Critical couplings of the Woods–Saxon well of radius 1 in two dimensions, from Birman–Schwinger traces

In the continuum in two dimensions, H = −∇² − g v(r) (ħ = 1, mass ½), with v(r) = 1/(1 + e^(r − 1)). Bound states with |m| = 1 appear at couplings g₁ < g₂ < …. Bound the first two from the sums Tₙ = Σⱼ gⱼ⁻ⁿ, then repeat for |m| = 2 and for |m| = 3.

Bounds are rounded outwards (lower ones down, upper ones up). Percentages come from the printed numbers.

At zero energy the radial function is r f, with f″ + 3f′/r = −g v f and f(0) = 1. It decays when the Jost function D(g) = f(∞) vanishes. Expanding f = Σ(−g)ⁿfₙ gives f₀ = 1 and fₙ₊₁(r) = ∫₀^r s v(s) [1 − (s/r)²] fₙ(s) ds/2, and these nested integrals were enclosed with piecewise Taylor polynomials in 0.3 s. With D = Σ(−g)ⁿdₙ:

d₁ = ∫ r v dr/2 ≈ 0.9031430
d₂ ≈ 0.2647834, d₃ ≈ 0.03822931, d₄ ≈ 0.003278643, d₅ ≈ 0.0001861135, d₆ ≈ 7.505424×10⁻⁶

Decimals are shown rounded, and later steps use unrounded values. D is the determinant Π(1 − g/gⱼ) of a positive kernel, so T₁ = d₁, T₂ = d₁T₁ − 2d₂, and so on by Newton's identities:

T₂ ≈ 0.8156673 − 0.5295667 ≈ 0.2861006
T₃ ≈ 0.25838978 − 0.23913725 + 0.11468794 ≈ 0.1339405
T₄ ≈ 0.120967399 − 0.075754683 + 0.034526539 − 0.013114571 ≈ 0.06662468
T₅ ≈ 0.03361333, T₆ ≈ 0.01702202

Positivity means Tₙ^(−1/n) < g₁ < Tₙ₋₁/Tₙ. By Bonferroni's inequalities, the first zero of D cut off at order n is a lower bound for odd n and an upper one for even n. A validated node count gives 1.971846 < g₁ < 1.971847, and brackets give each printed bound's relative error, from the middle of that interval.

n | Tₙ^(−1/n) | Tₙ₋₁/Tₙ | zero at order n
1 | 1.10 (44%) | none | 1.10 (44%)
2 | 1.86 (5.7%) | 3.16 (60%) | none
3 | 1.954 (0.91%) | 2.14 (8.5%) | 1.82 (7.7%)
4 | 1.9682 (0.18%) | 2.011 (2.0%) | 1.998 (1.3%)
5 | 1.97105 (0.040%) | 1.983 (0.57%) | 1.9699 (0.099%)
6 | 1.97165 (0.010%) | 1.9747 (0.14%) | 1.97197 (0.0063%)

Four traces also define a 2×2 Ritz problem, (T₁ − gT₂)(T₃ − gT₄) = (T₂ − gT₃)², or g² − 19.48710g + 34.88213 = 0. Its roots G₁ ≈ 1.99406 and G₂ ≈ 17.493 give g₁ ≤ 1.995, 1.7 times closer than T₃/T₄, and g₂ ≤ 17.5. Taking G₂⁻⁴ ≈ 0.0000107 out of T₄ raises that trace's bound from 1.968299 to g₁ ≥ 1.968378, which removes 2.2% of its error. Taking G₁⁻² ≈ 0.25149 out of T₂ gives g₂ ≥ 5.37, which is 22% below the node count's g₂ ≈ 6.8516.

For |m| = 2, the kernel is [1 − (s/r)⁴]/4:
d₁ = ∫ r v dr/4 ≈ 0.4515715
d₂ ≈ 0.08149893, d₃ ≈ 0.008131794, d₄ ≈ 0.0005185161
T₂ ≈ 0.203916836 − 0.162997864 ≈ 0.04091897
T₃ ≈ 0.0184778420 − 0.0368025964 + 0.0243953827 ≈ 0.006070628
T₄ ≈ 0.0027413228 − 0.0033348525 + 0.0036720867 − 0.0020740644 ≈ 0.001004493
Then g² − 48.27834g + 251.0331 = 0, so 5.617 ≤ g₁ ≤ 5.93 and, from T₃, 9.2 ≤ g₂ ≤ 42.4.

For |m| = 3, the kernel is [1 − (s/r)⁶]/6:
d₁ = ∫ r v dr/6 ≈ 0.3010477
d₂ ≈ 0.03903169, d₃ ≈ 0.002952847, d₄ ≈ 0.0001486259
T₂ ≈ 0.09062970 − 0.07806338 ≈ 0.01256632
T₃ ≈ 0.00378306296 − 0.01175039962 + 0.00885854249 ≈ 0.0008912058
T₄ ≈ 0.00026829545 − 0.00049048490 + 0.00088894788 − 0.00059450375 ≈ 0.00007225468
Then g² − 92.79093g + 970.5876 = 0, so 10.84 ≤ g₁ ≤ 12.02 and, from T₃, 14.7 ≤ g₂ ≤ 80.8.

In these two cases node counts give g₁ ≈ 5.6793 and 11.132, and g₂ ≈ 12.687 and 20.262, so g₂/g₁ goes from 3.47 to 2.23 and 1.82. Bargmann's 1/T₁ now falls short of g₁ by 61% and 70%, and T₂^(−1/2) by 13% and 20%. These intervals don't order the second |m| = 1 level and the first |m| = 3 level, which the node count puts at g ≈ 6.8516 and 11.132.